Is Seidl's plan optimal for four electrons with a softened Coulomb repulsion?

On a continuous line, the unit cells from x = 0 to 8 have constant densities ρ = A 0.8, B 0.4, C 0.2, D 0.5, E 0.8, F 0.8, G 0.3, H 0.2. Pairs at distance d repel with w = 1/√(d² + 1). V is the least mean repulsion of any plan, a joint distribution of the 4 positions with density ρ.

Bounds on V are rounded outwards (lower ones down, upper ones up), and percentages come from the printed numbers. Numbers after “at least” are rounded down, and those after “within” up, as is the constant κ.

With ∫xρ = 14.7 and ∫x²ρ ≈ 73.133, the mean d² of a pair is at most (2/3)(73.133 − 216.09/4) ≈ 12.74, which would need a fixed centre of mass. As w is falling and convex in d², V ≥ 1.618.

The running totals of ρ are 0.8, 1.2, 1.4, 1.9, 2.7, 3.5, 3.8, 4. Seidl's plan puts particles where they reach t, t + 1, t + 2 and t + 3, for t uniform in (0, 1), moving linearly through
t | positions | repulsion, at the unrounded positions
0 | 0, 1.5, 4.13, 5.38 | 2.204
0.2 | 0.25, 2, 4.38, 5.63 | 2.193
0.4 | 0.5, 3, 4.63, 5.88 | 2.267
0.5 | 0.63, 3.2, 4.75, 6 | 2.284
0.7 | 0.88, 3.6, 5, 6.67 | 2.156
0.8 | 1, 3.8, 5.13, 7 | 2.108
0.9 | 1.25, 4, 5.25, 7.5 | 2.048
1 | 1.5, 4.13, 5.38, 8 | 1.988
Integrating over t gives V ≤ 2.17592. The plan would be optimal if w were convex in d, but w is concave below d ≈ 0.707. The tangent at d = 1.28 stays under w down to 0, and using it on that stretch makes w convex and gives V ≥ 2.17585. The two differ because neighbours come within 1.25.

A plan on cell centres becomes a continuous one, with the same distances, when all particles slide together across their cells. This one gives V ≤ 2.288:
probability | cells | d | repulsion, rounded
0.2 | ABEF | 1, 4, 5, 3, 4, 1 | 0.7071 + 0.2425 + 0.1961 + 0.3162 + 0.2425 + 0.7071 = 2.4115
0.2 | ACEF | 2, 4, 5, 2, 3, 1 | 0.4472 + 0.2425 + 0.1961 + 0.4472 + 0.3162 + 0.7071 = 2.3563
0.1 | ADEF | 3, 4, 5, 1, 2, 1 | 0.3162 + 0.2425 + 0.1961 + 0.7071 + 0.4472 + 0.7071 = 2.6162
0.2 | ADEG | 3, 4, 6, 1, 3, 2 | 0.3162 + 0.2425 + 0.1644 + 0.7071 + 0.3162 + 0.4472 = 2.1936
0.1 | ADFG | 3, 5, 6, 2, 3, 1 | 0.3162 + 0.1961 + 0.1644 + 0.4472 + 0.3162 + 0.7071 = 2.1472
0.1 | BDFH | 2, 4, 6, 2, 4, 2 | 0.4472 + 0.2425 + 0.1644 + 0.4472 + 0.2425 + 0.4472 = 1.9910
0.1 | BEFH | 3, 4, 6, 1, 3, 2 | 0.3162 + 0.2425 + 0.1644 + 0.7071 + 0.3162 + 0.4472 = 2.1936

For a lower bound, take any plan and round each coordinate up or down at random, independently and without bias, to a mesh of spacing h. That adds a variance of h²/6 on average, so if w″ ≤ κ the repulsion rises by at most κh²/6 for each pair, or κh² in all. Here w″ peaks at d² = 1.5, and κ = 0.203 suffices. Whatever the plan, each cell's weight goes equally to its ends, giving node occupations m. So for any potential u on the nodes, the rounded plan costs at least the mesh bound, Σmu + min(repulsion − Σu), minimized over all their configurations. For h = 1, with an optimal u rounded:
x = 0, 1, 2, 3, 4, 5, 6, 7, 8: m = 0.4, 0.6, 0.3, 0.35, 0.65, 0.8, 0.55, 0.25, 0.1; u = 0.163, 0.372, 0.599, 0.802, 1.005, 0.958, 0.593, 0.228, 0
Rounded down, Σmu is 2.5516 and the minimum is −0.3693, with particles at 0, 3, 4 and 6.

Finer meshes, with upper bounds from sliding plans across cells of side h (the best of which stands for V in gap/V), give
h | nodes | mesh bound | κh², rounded up | V ≥ | V ≤ | gap/V | time
1 | 9 | 2.182 | 0.203 | 1.979 | 2.288 | 14% | 0.01 s
1/2 | 17 | 2.182 | 0.051 | 2.131 | 2.199 | 3.1% | 0.01 s
1/4 | 33 | 2.1756 | 0.0127 | 2.1629 | 2.1810 | 0.83% | 0.07 s
1/8 | 65 | 2.1762 | 0.0032 | 2.1730 | 2.1768 | 0.17% | 0.8 s
1/16 | 129 | 2.17599 | 0.00080 | 2.17519 | 2.17612 | 0.043% | 7 s

The best of these bounds are 2.17585 ≤ V ≤ 2.17592, so Seidl's plan is within 0.0033%, but not proved optimal. Changing the range in w = 1/√(d² + s), and taking the better of the mesh h = 1/8 and the bounds from Seidl's plan:
s | V ≥ | V ≤ | Seidl's plan | which is
0.25 | 2.3783 | 2.3784 | 2.3784 | optimal, as the tangent at d = 0.64 leaves w unchanged at all its distances
2.25 | 1.95190 | 1.95272 | 1.95272 | within 0.043%, but not proved optimal
9 | 1.41618 | 1.41653 | 1.42454 | too high by at least 0.56%